A lower bound from overlapping impurity models for a sawtooth ring of 6 triangles in the attractive Hubbard model

The 12 sites have one orbital each, and the 18 bonds are 1–2–3–4–5–6, 1–6, 1–7, 1–8, 2–7, 2–9, 3–9, 3–10, 4–10, 4–11, 5–11, 5–12, 6–8 and 6–12. The Hamiltonian is H = −t Σ hᵢⱼ + U Σ nᵢ↑nᵢ↓, where hᵢⱼ = Σσ (c†ᵢσ cⱼσ + h.c.) hops along a bond. Here t = 1 and U = −3, so energies are in units of t.

We bound E₀, the lowest energy of this finite lattice model with eight electrons, by writing H as small impurity models plus free electrons.

Bounds are rounded outwards (lower ones down, upper ones up, after a tiny safety margin that can shift even round values). Gaps and their percentages come from the printed numbers.

The one-electron levels are −3.236, −2.303 (twice), −0.618 (twice), 0, 1.236, 1.303 (twice), 1.618 (twice) and 2, so eight free electrons leave an open shell, with two in the two orbitals at −0.618. The best determinant found gives −21.432 and a Lanczos vector of spin 0 over 245,025 determinants gives E₀ ≤ −22.636. The difference, 1.204, serves as the correlation energy.

Let P be the spin-summed density matrix of free electrons at a temperature τ. For τ = 0.7, the best of seven tried for single sites, the chemical potential is −0.86 and the occupations, each rounded from its full value, are 1.93, 1.77 (×2), 0.83 (×2), 0.45, 0.09 (×3), 0.06 (×2) and 0.03. In P, site i is tied to just one other orbital, its bath fᵢ ∝ Σ Pᵢⱼcⱼ over j ≠ i. Since −3n↑n↓ = −1.5(n − 1)² − 1.5(n − 1), we take from H, for each site, the two-orbital piece −1.5(nᵢ − 1)² − vΣσ(c†ᵢσfᵢσ + h.c.) + a(nᵢ − 1) + b(Σσ f†ᵢσfᵢσ − 1), with fᵢ normalized. What remains has no interaction, and the lowest energies of all the parts add up to a lower bound, although the fᵢ overlap. A piece's lowest energy is taken over all electron numbers. Below, fᵢ is row i of 100P, rounded and without its smallest entries, for the first of the equivalent sites; v, a and b are tuned; and the slack is the piece's mean in the symmetry-averaged trial state less its bound.

sites | fᵢ ∝ | v | a | b | energy ≥ | slack
1, 2, 3, 4, 5, 6 | 43c₇ + 43c₈ + 38c₂ + 38c₆ − 7c₄ − 4c₁₀ − 4c₁₁ + 2c₉ + 2c₁₂ | 0.89 | 0.14 | 0.01 | −2.6915 | 0.134
7, 8, 9, 10, 11, 12 | 43c₁ + 43c₂ − 4c₄ − 4c₅ + 4c₈ + 4c₉ − 4c₁₀ − 4c₁₂ + 2c₃ + 2c₆ | 0.49 | 0.35 | 0.18 | −2.0301 | 0.115

The 12 pieces add up to at least −28.3296. H's one-body matrix less theirs has eigenvalues e = −1.2139, −0.6198 (twice), −0.6164, −0.6154 (twice), −0.1084, −0.0924 (twice), 0.0822 (twice) and 0.3496, and the remainder is Σ e(n − 1) over those orbitals, plus (U/2)(8 − 12) = 6. With 8 electrons Σ e(n − 1) is at least −2.060, so E₀ ≥ 6 − 2.06 − 28.3296 = −24.3896. The 12 pieces' slacks add up to 1.494, which is 85% of the 1.7536 between this and the upper bound.

With P unrounded, τ sets how far the baths reach. A piece can also be a bond with its baths (orthogonalized to it and each other), any one-body terms and tuned shares of U. Each bound is found and verified in about 0.06 s for sites and 0.1 s for bonds, and gaps are shares of the correlation energy.

τ | neighbours' share of Σ Pᵢⱼ², i ≠ j | E₀ ≥ from 12 sites | gap | E₀ ≥ from 18 bonds | gap
0.1 | 94% | −24.632 | 166% | −23.762 | 94%
0.2 | 95% | −24.574 | 161% | −23.714 | 90%
0.3 | 96% | −24.485 | 154% | −23.638 | 83%
0.5 | 97% | −24.390 | 146% | −23.553 | 76%
0.7 | 98% | −24.387 | 145% | −23.568 | 77%
1 | 99% | −24.423 | 148% | −23.593 | 79%
2 | 99.6% | −24.480 | 153% | −23.601 | 80%

At τ = 0.5, the 30 connected triples with their baths (up to six orbitals, 14 s) give E₀ ≥ −23.064, a gap of 36%. Without baths, the bounds and gaps are −28.920 (522%) for sites, −27.029 (365%) for bonds, −25.406 (230%) for triples and −24.512 (156%) for connected sets of four. At best, −23.064 ≤ E₀ ≤ −22.636. At other U, the best of those temperatures give:

U | best determinant | E₀ ≤ | τ | E₀ ≥ from sites | gap | τ | E₀ ≥ from bonds | gap
−0.5 | −17.627 | −17.686 | 0.1 | −18.083 | 673% | 0.1 | −17.948 | 444%
−1 | −18.345 | −18.528 | 0.1 | −19.260 | 400% | 0.1 | −18.994 | 255%
−2 | −19.824 | −20.436 | 0.3 | −21.798 | 223% | 0.5 | −21.183 | 122%
−4 | −23.291 | −25.112 | 1 | −27.083 | 108% | 1 | −26.143 | 57%
−8 | −35.368 | −37.286 | 2 | −39.209 | 100% | 2 | −38.209 | 48%